# What squares of pair operators can't prove: one C–H σ bond and one C–N π bond of the methaniminium ion

The methaniminium ion (CH₄N⁺, SMILES C=[NH2+]). Bond lengths in Å: C–N 1.26; C–H3 1.09. We keep 4 electrons in 4 localized RHF/6-31G orbitals, and freeze the other 12. Filled in the mean field: 1 = σ(C–H3), 2 = π(C–N). Empty: 3 = π*(C–N), 4 = σ*(C–H3).

H = Σ h_pq E_pq + ½ Σ (pq|rs) (E_pq E_rs − δ_qr E_ps), where E_pq = a†_p↑ a_q↑ + a†_p↓ a_q↓. It is defined by these rounded integrals, in units of 5 millihartree, with h_pq = h_qp and (pq|rs) = (qp|rs) = (rs|pq). Any others are zero.
h11 = −477, h22 = −402, h33 = −360, h44 = −288, h14 = −28, h23 = −18
(11|11) = 142, (11|22) = 69, (11|33) = 92, (11|44) = 130, (22|22) = 109, (22|33) = 96, (22|44) = 66, (33|33) = 109, (33|44) = 87, (44|44) = 130
(12|12) = 2, (13|13) = 7, (14|14) = 32, (23|23) = 27, (24|24) = 1, (34|34) = 4
(11|14) = 3, (11|23) = 20, (22|14) = 13, (22|23) = −17, (33|14) = 21, (33|23) = 6, (44|14) = −5, (44|23) = 18
(12|13) = 4, (12|24) = 2, (12|34) = 3, (13|24) = 3, (13|34) = 5, (14|23) = 6, (24|34) = 2

Proved bounds are rounded outwards, and gaps and percentages come from the printed numbers. Means, estimates and other approximate numbers below are rounded one at a time, so a list of them can miss its exact total in the last digit, and one that shows as zero may just be small.

A lower bound L on the lowest energy E of 4 electrons is proved by writing H − L as a sum of squares |A|² = A†A, plus terms that vanish for 4 electrons. Suppose that each A is a linear combination of annihilators and products of two annihilators, or is the adjoint of one. These are the D and Q conditions on the two-electron density matrix. How high can L be? It can't exceed the mean of H under any linear rule for taking means that gives 1 the mean 1, those vanishing terms the mean 0, and each such square a nonnegative mean, even if no state has those means. The aim is to build such a rule by hand, with as low an energy as possible, and then to find a square of another type that rules it out.

## How pairs couple

The mean-field determinant Φ = |2200⟩ has the energy −2·477 − 2·402 + 142 + 109 + 4·69 − 2·2 = −1235. Let P_pp = a_p↓ a_p↑ and P_pq = a_q↓ a_p↑ + a_p↓ a_q↑ remove singlet pairs, and let R_pq = (√2 a_q↑ a_p↑, a_q↓ a_p↑ + a_q↑ a_p↓, √2 a_q↓ a_p↓) remove a triplet pair. Write P12 for P_pq with p = 1 and q = 2, and so on. Each of these operators with p ≠ q is √2 times a normalized one.

H moves a normalized pair from the filled orbitals i, j to the empty orbitals a, b with the amplitude (ia|jb) + (ib|ja) for a singlet and (ia|jb) − (ib|ja) for a triplet, except that each doubly occupied orbital brings a factor 1/√2. Where that factor occurs once, we use 0.7, which keeps the numbers rational and just shrinks that excitation by 1%.

| singlet from | to 33 | to 34 | to 44 |
| --- | --- | --- | --- |
| 11 | 7 | 0 | 32 |
| 12 | 0 | 9 | 0 |
| 22 | 27 | 0 | 1 |

| triplet from | to 34 |
| --- | --- |
| 12 | −3 |

## A density matrix that no state has

In a real state, each excitation with the amplitude t has to be paid for with a probability t² of being excited. But pair operators can't tell whether several excitations share the same probability. Choose some filled orbitals and as many empty ones, and let Ω be Φ with all the electrons of the first moved into the second. Match the pairs in the first set one-to-one with those in the second, singlets with singlets and triplets with triplets, and let χ be the sum of those pair excitations of Φ, each with the sign that lowers the energy. Then take means with
ρ = (|Φ⟩⟨Φ| + t |χ⟩⟨Φ| + t |Φ⟩⟨χ| + t² |Ω⟩⟨Ω|)/(1 + t²).
With two or more orbitals in each set, this isn't a positive operator. But if A removes two electrons, with the vectors of coefficients x on the chosen filled pairs and y on the chosen empty ones, then |AΦ| ≥ |x|, |AΩ| ≥ |y| and |⟨Aχ|AΦ⟩| ≤ |x||y|. So the mean of |A|² is at least (|x| − t|y|)²/(1 + t²) ≥ 0. The same holds if A adds two, with x and y exchanged, and operators that add or remove one electron don't see χ at all. With v = −⟨χ|H|Φ⟩, which is the sum of the sizes of the matched amplitudes with each triplet counted three times, and Δ for the energy of Ω above Φ, the mean of H lies (2tv − t²Δ)/(1 + t²) below that in Φ. The best t makes this √(Δ²/4 + v²) − Δ/2. Of the choices that empty just one orbital, the table has only the main ones.

| emptied | filled | v for the best matching | Δ | lowering |
| --- | --- | --- | --- | --- |
| 1 | 4 | 32 | 356 | 2.85 |
| 2 | 3 | 27 | 166 | 4.28 |
| 12 | 34 | 32 + 9 + 27 + 3·3 = 77 | 518 | 11.20 |

The best choice has Ω = |0022⟩ and
χ = (−P44†P11 − 0.5 P34†P12 − P33†P22 + 0.5 R34†·R12) Φ.
The best t is the unrounded lowering divided by v, so take t = 0.15. The mean of H is then −1235 − 11.445/1.0225 ≤ −1246.19, and no proof from these squares can give a higher L.

For comparison, diagonalizing gives E ≈ −1242.85, and solving the semidefinite program shows that the best such proof gives L ≈ −1249.23 (both computed, not proved). So the true correlation energy is about 7.85, these squares allow 14.23, and ρ accounts for 52% of the difference.

## Looking for a square that it makes negative

The flaw in ρ is that one rare event, Ω, supports many excitations at once. An operator that undoes one electron's excitation can see that, because it meets every pair excitation that this electron is part of. So try squares of A + Σ c B, where A is E_ia, or the spin vector S_ia = ½ a_i† σ a_a with σ the Pauli matrices, and each B is an excitation E_bj or S_bj. Here i and j are among the orbitals that Ω empties, and a and b among those that it fills. Leaving out the factor 1/(1 + t²), the mean of |E_ia|² is 2t², from Ω, that of |E_bj|² is 2, from Φ, and that of E_ia†E_bj is t m, where m = ⟨χ|E_ai E_bj|Φ⟩. Different B have no cross terms. The best coefficients are therefore c = −t m/2, and leave (2 − Σ m²/2) t². For spin vectors, with m = ⟨χ|S_ai·S_bj|Φ⟩, each 2 becomes 1.5.

| A | m | lowest mean, divided by t² |
| --- | --- | --- |
| E14 | −2 with E41, −4 with E32 | −8.00 |
| E23 | −4 with E41, −2 with E32 | −8.00 |

The lowest mean is exactly zero for the other choices of A, which are E13, E24, S13, S14, S23 and S24.

So ρ fails the G condition. Take the square |E14 + 0.15 E41 + 0.3 E32|². Its values in Φ, between Φ and χ, and in Ω are 0.225, −1.5 and 2, so its mean is
(0.225 − 3 t + 2 t²)/(1 + t²) ≈ −0.18.
A square can't have a negative mean in any state, so no state, pure or mixed, has the one- and two-electron density matrices of ρ.

## What such squares add to the proof

A square can raise L only if it is negative under every rule that reaches L, and it stays useful in a tight proof only if it is nearly zero in the true ground state. These can pull apart, so beside each of the most negative ones, up to five in all, try the same operators with the coefficients that make it smallest in the ground state. The last column is the rise in the best L when that one square is allowed too (computed, not proved).

| operator to square | mean with ρ | mean in the ground state | rise in L |
| --- | --- | --- | --- |
| E14 + 0.15 E41 + 0.3 E32 | −0.176 | 0.156 | 0.09 |
| E14 + 0.09 E41 + 0.02 E32 | −0.016 | 0.000 | 2.05 |
| E23 + 0.3 E41 + 0.15 E32 | −0.176 | 0.156 | 0.06 |
| E23 + 0.02 E41 + 0.17 E32 | −0.022 | 0.004 | 1.00 |

## Result

It is proved that squares of pair operators alone can't give a bound above −1246.19 for this Hamiltonian, which is about 17 millihartree below the computed E. With all the squares in the last table they would give about −1246.48, and with every square of a one-electron operator (the full G condition) about −1243.23.

# The same method for 6 electrons in 5 orbitals of the molecule C1=NOC1 with its O–C4 bond stretched to 2.00 Å

The molecule C₂H₃NO (SMILES C1=NOC1, with its heavy atoms numbered from the left), with its O–C4 bond stretched from 1.44 to 2.00 Å. Bond lengths in Å: C4–H6 1.08. We keep 6 electrons in 5 localized RHF/6-31G orbitals, and freeze the other 24. Filled in the mean field: 1 = σ(O–C4), 2 = σ(C4–H6), 3 = p(O). Empty: 4 = σ*(O–C4), 5 = σ*(C4–H6).

H = Σ h_pq E_pq + ½ Σ (pq|rs) (E_pq E_rs − δ_qr E_ps), where E_pq = a†_p↑ a_q↑ + a†_p↓ a_q↓. It is defined by these rounded integrals, in millihartree, with h_pq = h_qp and (pq|rs) = (qp|rs) = (rs|pq). Any others are zero.
h11 = −2943, h22 = −2546, h33 = −2822, h44 = −2324, h55 = −1596, h12 = −65, h13 = 12, h14 = −286, h15 = −5, h23 = 15, h24 = 93, h25 = −143, h35 = −1, h45 = 54
(11|11) = 636, (11|22) = 309, (11|33) = 586, (11|44) = 475, (11|55) = 298, (22|22) = 704, (22|33) = 225, (22|44) = 451, (22|55) = 646, (33|33) = 741, (33|44) = 392, (33|55) = 220, (44|44) = 541, (44|55) = 432, (55|55) = 646
(12|12) = 10, (13|13) = 37, (14|14) = 152, (15|15) = 6, (24|24) = 36, (25|25) = 158, (34|34) = 12, (45|45) = 24
(11|12) = 13, (11|14) = 131, (11|15) = −2, (11|23) = −2, (11|24) = −27, (11|25) = 48, (11|35) = −2, (11|45) = −17, (22|12) = 1, (22|13) = −6, (22|14) = −105, (22|15) = 11, (22|23) = −2, (22|24) = −4, (22|25) = 9, (22|34) = 1, (22|35) = 2, (22|45) = −1, (33|12) = 7, (33|14) = 184, (33|15) = −6, (33|24) = −19, (33|25) = 22, (33|45) = −13, (44|12) = 8, (44|14) = −36, (44|15) = 2, (44|23) = −1, (44|24) = −13, (44|25) = 102, (44|45) = −5, (55|12) = −1, (55|13) = −5, (55|14) = −99, (55|15) = 11, (55|23) = −1, (55|24) = −3, (55|25) = −22, (55|35) = 2
(12|13) = −2, (12|14) = −2, (12|15) = 6, (12|23) = −1, (12|24) = −18, (12|25) = 5, (12|45) = −12, (13|15) = −2, (13|24) = 2, (13|25) = 2, (13|34) = 19, (13|35) = −1, (13|45) = 1, (14|15) = −6, (14|24) = −2, (14|25) = −36, (14|45) = −4, (15|24) = −12, (15|25) = −4, (15|45) = −11, (23|24) = 1, (23|25) = 1, (23|45) = 1, (24|25) = −1, (24|45) = 26, (25|45) = 1, (34|35) = −1

A lower bound L on the lowest energy E of 6 electrons is proved by writing H − L as a sum of squares |A|² = A†A, plus terms that vanish for 6 electrons. Suppose that each A is a linear combination of annihilators and products of two annihilators, or is the adjoint of one.

## How pairs couple

The mean-field determinant Φ = |22200⟩ has the energy −2·2943 − 2·2546 − 2·2822 + 636 + 704 + 741 + 4·309 + 4·586 + 4·225 − 2·10 − 2·37 = −10155.

| singlet from | to 44 | to 45 | to 55 |
| --- | --- | --- | --- |
| 11 | 152 | −8.4 | 6 |
| 12 | −2.8 | −48 | −5.6 |
| 13 | 0 | 0 | 0 |
| 22 | 36 | −1.4 | 158 |
| 23 | 0 | 0 | 0 |
| 33 | 12 | −1.4 | 0 |

| triplet from | to 45 |
| --- | --- |
| 12 | −24 |
| 13 | 0 |
| 23 | 0 |

## A density matrix that no state has

Of the choices that empty just one orbital, the table has only the main ones.

| emptied | filled | v for the best matching | Δ | lowering |
| --- | --- | --- | --- | --- |
| 1 | 4 | 152 | 933 | 24.1 |
| 2 | 5 | 158 | 1786 | 13.9 |
| 12 | 45 | 152 + 48 + 158 + 3·24 = 430 | 2703 | 66.8 |
| 13 | 45 | 152 + 1.4 = 153.4 | 4794 | 4.9 |
| 23 | 45 | 158 + 12 = 170 | 2708 | 10.6 |

The best choice has Ω = |00222⟩ and
χ = (−P44†P11 + 0.5 P45†P12 − P55†P22 + 0.5 R45†·R12) Φ.
The best t is the unrounded lowering divided by v, so take t = 0.16. The mean of H is then −10155 − 68.4032/1.0256 ≤ −10221.6, and no proof from these squares can give a higher L.

For comparison, diagonalizing gives E ≈ −10200.1, and solving the semidefinite program shows that the best such proof gives L ≈ −10236.4 (both computed, not proved). So the true correlation energy is about 45.1, these squares allow 81.4, and ρ accounts for 59% of the difference.

## Looking for a square that it makes negative

| A | m | lowest mean, divided by t² |
| --- | --- | --- |
| E14 | −2 with E41, 4 with E52 | −8.00 |
| E25 | 4 with E41, −2 with E52 | −8.00 |

The lowest mean is exactly zero for the other choices of A, which are E15, E24, S14, S15, S24 and S25.

So ρ fails the G condition. Take the square |E14 + 0.16 E41 − 0.32 E52|². Its values in Φ, between Φ and χ, and in Ω are 0.256, −1.6 and 2, so its mean is
(0.256 − 3.2 t + 2 t²)/(1 + t²) ≈ −0.20.
A square can't have a negative mean in any state, so no state, pure or mixed, has the one- and two-electron density matrices of ρ.

## What such squares add to the proof

The last column is the rise in the best L when that one square is allowed too (computed, not proved).

| operator to square | mean with ρ | mean in the ground state | rise in L |
| --- | --- | --- | --- |
| E14 + 0.16 E41 − 0.32 E52 | −0.200 | 0.183 | 1.5 |
| E14 + 0.18 E41 − 0.03 E52 | −0.035 | 0.017 | 2.0 |
| E25 − 0.32 E41 + 0.16 E52 | −0.200 | 0.172 | 2.5 |
| E25 − 0.03 E41 + 0.09 E52 | −0.026 | 0.001 | 7.9 |

## Result

It is proved that squares of pair operators alone can't give a bound above −10221.6 for this Hamiltonian, which is about 22 millihartree below the computed E. With all the squares in the last table they would give about −10225.9, and with every square of a one-electron operator (the full G condition) about −10202.0.

# The same method for 6 electrons in 6 orbitals of the cation [C+]#CC=O with its C1–C2 bond stretched to 1.40 Å

The cation C₃HO⁺ (SMILES [C+]#CC=O, with its heavy atoms numbered from the left), with its C1–C2 bond stretched from 1.19 to 1.40 Å. It lies in the xy plane. We keep 6 electrons in 6 localized RHF/cc-pVDZ orbitals, and freeze the other 20. Filled in the mean field: 1 = σ(C1–C2), 2 = sp(C1), 3 = πz(C1–C2). Empty: 4 = p(C1), 5 = πz*(C1–C2), 6 = σ*(C1–C2).

H = Σ h_pq E_pq + ½ Σ (pq|rs) (E_pq E_rs − δ_qr E_ps), where E_pq = a†_p↑ a_q↑ + a†_p↓ a_q↓. It is defined by these rounded integrals, in units of 10 millihartree, with h_pq = h_qp and (pq|rs) = (qp|rs) = (rs|pq). Any others are zero.
h11 = −385, h22 = −306, h33 = −292, h44 = −299, h55 = −280, h66 = −271, h12 = −17, h14 = 2, h16 = −11, h24 = 2, h26 = −13, h35 = −16, h46 = −1
(11|11) = 76, (11|22) = 42, (11|33) = 53, (11|44) = 49, (11|55) = 50, (11|66) = 67, (22|22) = 65, (22|33) = 36, (22|44) = 58, (22|55) = 49, (22|66) = 48, (33|33) = 48, (33|44) = 39, (33|55) = 45, (33|66) = 50, (44|44) = 62, (44|55) = 48, (44|66) = 52, (55|55) = 50, (55|66) = 52, (66|66) = 66
(12|12) = 1, (13|13) = 7, (14|14) = 3, (15|15) = 2, (16|16) = 15, (23|23) = 3, (24|24) = 10, (25|25) = 7, (26|26) = 4, (34|34) = 1, (35|35) = 13, (36|36) = 3, (45|45) = 2, (46|46) = 3, (56|56) = 4
(11|16) = −2, (11|24) = −1, (11|26) = 7, (11|35) = −1, (22|14) = −1, (22|16) = 10, (22|26) = −5, (22|35) = 13, (22|46) = −1, (33|16) = −4, (33|24) = −1, (33|26) = 4, (33|35) = −4, (44|12) = 2, (44|16) = 11, (44|26) = 1, (44|35) = 11, (55|12) = 1, (55|16) = 3, (55|26) = 2, (55|35) = 4, (66|16) = 1, (66|26) = 4, (66|35) = 2
(12|16) = 3, (12|26) = 1, (12|35) = 2, (13|23) = 1, (13|25) = 3, (13|36) = −1, (13|56) = 4, (14|24) = 3, (14|46) = 3, (15|23) = 1, (15|25) = 1, (15|36) = 2, (15|56) = 1, (16|26) = −2, (16|35) = 11, (23|25) = 4, (23|36) = 1, (23|56) = 1, (24|46) = 3, (25|36) = 1, (25|56) = 2, (26|35) = −2, (34|45) = 1

A lower bound L on the lowest energy E of 6 electrons is proved by writing H − L as a sum of squares |A|² = A†A, plus terms that vanish for 6 electrons. Suppose that each A is a linear combination of annihilators and products of two annihilators, or is the adjoint of one.

## How pairs couple

The mean-field determinant Φ = |222000⟩ has the energy −2·385 − 2·306 − 2·292 + 76 + 65 + 48 + 4·42 + 4·53 + 4·36 − 2·1 − 2·7 − 2·3 = −1275.

| singlet from | to 44 | to 45 | to 46 | to 55 | to 56 | to 66 |
| --- | --- | --- | --- | --- | --- | --- |
| 11 | 3 | 0 | 0 | 2 | 0 | 15 |
| 12 | 4.2 | 0 | 0 | 1.4 | 0 | −2.8 |
| 13 | 0 | 0 | 0 | 0 | 13 | 0 |
| 22 | 10 | 0 | 0 | 7 | 0 | 4 |
| 23 | 0 | 0 | 0 | 0 | −1 | 0 |
| 33 | 1 | 0 | 0 | 13 | 0 | 3 |

| triplet from | to 45 | to 46 | to 56 |
| --- | --- | --- | --- |
| 12 | 0 | 0 | 0 |
| 13 | 0 | 0 | −9 |
| 23 | 0 | 0 | 3 |

## A density matrix that no state has

Of the choices that empty just one orbital, the table has only the main ones.

| emptied | filled | v for the best matching | Δ | lowering |
| --- | --- | --- | --- | --- |
| 1 | 6 | 15 | 232 | 0.97 |
| 2 | 4 | 10 | 51 | 1.89 |
| 3 | 5 | 13 | 68 | 2.40 |
| 12 | 45 | 2 + 10 = 12 | 189 | 0.76 |
| 12 | 46 | 15 + 10 = 25 | 277 | 2.24 |
| 12 | 56 | 15 + 7 = 22 | 301 | 1.60 |
| 13 | 45 | 3 + 13 = 16 | 264 | 0.97 |
| 13 | 46 | 15 + 1 = 16 | 314 | 0.81 |
| 13 | 56 | 15 + 13 + 13 + 3·9 = 68 | 308 | 14.34 |
| 23 | 45 | 10 + 13 = 23 | 109 | 4.65 |
| 23 | 46 | 10 + 3 = 13 | 199 | 0.85 |
| 23 | 56 | 4 + 1 + 13 + 3·3 = 27 | 229 | 3.14 |
| 123 | 456 | 15 + 13 + 10 + 13 + 3·9 = 78 | 343 | 16.90 |

The best choice has Ω = |000222⟩ and
χ = (−P66†P11 − 0.5 P56†P13 − P44†P22 − P55†P33 + 0.5 R56†·R13) Φ.
The best t is the unrounded lowering divided by v, so take t = 0.22. The mean of H is then −1275 − 17.7188/1.0484 ≤ −1291.90, and no proof from these squares can give a higher L.

For comparison, diagonalizing gives E ≈ −1283.10, and solving the semidefinite program shows that the best such proof gives L ≈ −1304.41 (both computed, not proved). So the true correlation energy is about 8.10, these squares allow 29.41, and ρ accounts for 41% of the difference.

## Looking for a square that it makes negative

| A | m | lowest mean, divided by t² |
| --- | --- | --- |
| E14 | none | 2.00 |
| E16 | −2 with E61, −4 with E53 | −8.00 |
| E25 | none | 2.00 |
| E26 | none | 2.00 |
| E34 | none | 2.00 |
| E35 | −4 with E61, −2 with E53 | −8.00 |
| S14 | none | 1.50 |
| S25 | none | 1.50 |
| S26 | none | 1.50 |
| S34 | none | 1.50 |

The lowest mean is exactly zero for the other choices of A, which are E15, E24, E36, S15, S16, S24, S35 and S36.

So ρ fails the G condition. Take the square |E16 + 0.22 E61 + 0.44 E53|². Its values in Φ, between Φ and χ, and in Ω are 0.484, −2.2 and 2, so its mean is
(0.484 − 4.4 t + 2 t²)/(1 + t²) ≈ −0.37.
A square can't have a negative mean in any state, so no state, pure or mixed, has the one- and two-electron density matrices of ρ.

## What such squares add to the proof

The last column is the rise in the best L when that one square is allowed too (computed, not proved).

| operator to square | mean with ρ | mean in the ground state | rise in L |
| --- | --- | --- | --- |
| E16 + 0.22 E61 + 0.44 E53 | −0.369 | 0.288 | 3.12 |
| E16 + 0.06 E61 + 0.1 E53 | −0.100 | 0.002 | 1.12 |
| E35 + 0.44 E61 + 0.22 E53 | −0.369 | 0.260 | 1.19 |
| E35 + 0.09 E61 + 0.16 E53 | −0.129 | 0.010 | 0.06 |

## Result

It is proved that squares of pair operators alone can't give a bound above −1291.90 for this Hamiltonian, which is about 88 millihartree below the computed E. With all the squares in the last table they would give about −1301.29, and with every square of a one-electron operator (the full G condition) about −1284.60.

# The same method for 6 electrons in 6 orbitals of the cation [C+]#CC=O with its C1–C2 bond stretched to 1.95 Å

The cation C₃HO⁺ (SMILES [C+]#CC=O, with its heavy atoms numbered from the left), with its C1–C2 bond stretched from 1.19 to 1.95 Å. It lies in the xy plane. We keep 6 electrons in 6 localized RHF/cc-pVDZ orbitals, and freeze the other 20. Filled in the mean field: 1 = σ(C1–C2), 2 = s(C1), 3 = πz(C1–C2). Empty: 4 = p(C1), 5 = πz*(C1–C2), 6 = σ*(C1–C2).

H = Σ h_pq E_pq + ½ Σ (pq|rs) (E_pq E_rs − δ_qr E_ps), where E_pq = a†_p↑ a_q↑ + a†_p↓ a_q↓. It is defined by these rounded integrals, in units of 10 millihartree, with h_pq = h_qp and (pq|rs) = (qp|rs) = (rs|pq). Any others are zero.
h11 = −306, h22 = −299, h33 = −253, h44 = −269, h55 = −254, h66 = −269, h12 = −17, h14 = 1, h16 = −4, h24 = 1, h26 = −15, h35 = −12
(11|11) = 58, (11|22) = 34, (11|33) = 43, (11|44) = 35, (11|55) = 42, (11|66) = 48, (22|22) = 62, (22|33) = 36, (22|44) = 59, (22|55) = 44, (22|66) = 51, (33|33) = 40, (33|44) = 36, (33|55) = 41, (33|66) = 41, (44|44) = 61, (44|55) = 42, (44|66) = 50, (55|55) = 44, (55|66) = 45, (66|66) = 56
(12|12) = 2, (13|13) = 5, (14|14) = 1, (15|15) = 3, (16|16) = 11, (23|23) = 4, (24|24) = 12, (25|25) = 7, (26|26) = 8, (34|34) = 1, (35|35) = 16, (36|36) = 2, (45|45) = 2, (46|46) = 3, (56|56) = 3
(11|12) = 2, (11|16) = −9, (11|26) = 6, (11|35) = −8, (22|12) = −1, (22|16) = 11, (22|26) = −3, (22|35) = 16, (33|12) = 1, (33|16) = −3, (33|26) = 3, (33|35) = −2, (44|12) = 1, (44|16) = 10, (44|26) = 1, (44|35) = 14, (55|12) = 1, (55|26) = 2, (55|35) = 2, (66|12) = 2, (66|16) = 4, (66|26) = 3, (66|35) = 6
(12|16) = 1, (12|26) = 4, (13|15) = −3, (13|23) = 1, (13|25) = 1, (13|36) = −1, (13|56) = 3, (14|24) = 1, (14|46) = 1, (15|36) = 2, (15|56) = −1, (16|26) = −1, (16|35) = 10, (23|25) = 5, (23|36) = 1, (23|56) = 1, (24|46) = 2, (25|36) = 1, (25|56) = 1, (26|35) = −1, (34|45) = 1

A lower bound L on the lowest energy E of 6 electrons is proved by writing H − L as a sum of squares |A|² = A†A, plus terms that vanish for 6 electrons. Suppose that each A is a linear combination of annihilators and products of two annihilators, or is the adjoint of one.

## How pairs couple

The mean-field determinant Φ = |222000⟩ has the energy −2·306 − 2·299 − 2·253 + 58 + 62 + 40 + 4·34 + 4·43 + 4·36 − 2·2 − 2·5 − 2·4 = −1126.

| singlet from | to 44 | to 45 | to 46 | to 55 | to 56 | to 66 |
| --- | --- | --- | --- | --- | --- | --- |
| 11 | 1 | 0 | 0 | 3 | 0 | 11 |
| 12 | 1.4 | 0 | 0 | 0 | 0 | −1.4 |
| 13 | 0 | 0 | 0 | 0 | 12 | 0 |
| 22 | 12 | 0 | 0 | 7 | 0 | 8 |
| 23 | 0 | 0 | 0 | 0 | 0 | 0 |
| 33 | 1 | 0 | 0 | 16 | 0 | 2 |

| triplet from | to 45 | to 46 | to 56 |
| --- | --- | --- | --- |
| 12 | 0 | 0 | 0 |
| 13 | 0 | 0 | −8 |
| 23 | 0 | 0 | 2 |

## A density matrix that no state has

Of the choices that empty just one orbital, the table has only the main ones.

| emptied | filled | v for the best matching | Δ | lowering |
| --- | --- | --- | --- | --- |
| 3 | 5 | 16 | 28 | 7.26 |
| 12 | 45 | 3 + 12 = 15 | 157 | 1.42 |
| 12 | 46 | 11 + 12 = 23 | 197 | 2.65 |
| 12 | 56 | 11 + 7 = 18 | 180 | 1.78 |
| 13 | 45 | 1 + 16 = 17 | 187 | 1.53 |
| 13 | 46 | 11 + 1 = 12 | 225 | 0.64 |
| 13 | 56 | 11 + 12 + 16 + 3·8 = 63 | 168 | 21.00 |
| 23 | 45 | 12 + 16 = 28 | 95 | 7.64 |
| 23 | 46 | 12 + 2 = 14 | 115 | 1.68 |
| 23 | 56 | 8 + 16 + 3·2 = 30 | 132 | 6.50 |
| 123 | 456 | 11 + 12 + 12 + 16 + 3·8 = 75 | 235 | 21.90 |

The best choice has Ω = |000222⟩ and
χ = (−P66†P11 − 0.5 P56†P13 − P44†P22 − P55†P33 + 0.5 R56†·R13) Φ.
The best t is the unrounded lowering divided by v, so take t = 0.29. The mean of H is then −1126 − 23.7365/1.0841 ≤ −1147.89, and no proof from these squares can give a higher L.

For comparison, diagonalizing gives E ≈ −1139.03, and solving the semidefinite program shows that the best such proof gives L ≈ −1167.63 (both computed, not proved). So the true correlation energy is about 13.03, these squares allow 41.63, and ρ accounts for 31% of the difference.

## Looking for a square that it makes negative

| A | m | lowest mean, divided by t² |
| --- | --- | --- |
| E14 | none | 2.00 |
| E16 | −2 with E61, −4 with E53 | −8.00 |
| E25 | none | 2.00 |
| E26 | none | 2.00 |
| E34 | none | 2.00 |
| E35 | −4 with E61, −2 with E53 | −8.00 |
| S14 | none | 1.50 |
| S25 | none | 1.50 |
| S26 | none | 1.50 |
| S34 | none | 1.50 |

The lowest mean is exactly zero for the other choices of A, which are E15, E24, E36, S15, S16, S24, S35 and S36.

So ρ fails the G condition. Take the square |E16 + 0.29 E61 + 0.58 E53|². Its values in Φ, between Φ and χ, and in Ω are 0.841, −2.9 and 2, so its mean is
(0.841 − 5.8 t + 2 t²)/(1 + t²) ≈ −0.62.
A square can't have a negative mean in any state, so no state, pure or mixed, has the one- and two-electron density matrices of ρ.

## What such squares add to the proof

The last column is the rise in the best L when that one square is allowed too (computed, not proved).

| operator to square | mean with ρ | mean in the ground state | rise in L |
| --- | --- | --- | --- |
| E16 + 0.29 E61 + 0.58 E53 | −0.621 | 0.491 | 0.04 |
| E16 + 0.08 E61 + 0.11 E53 | −0.132 | 0.007 | 0.00 |
| E35 + 0.58 E61 + 0.29 E53 | −0.621 | 0.514 | 0.30 |
| E35 + 0.08 E61 + 0.39 E53 | −0.141 | 0.023 | 0.01 |

## Result

It is proved that squares of pair operators alone can't give a bound above −1147.89 for this Hamiltonian, which is about 89 millihartree below the computed E. With all the squares in the last table they would give about −1167.33, and with every square of a one-electron operator (the full G condition) about −1141.01.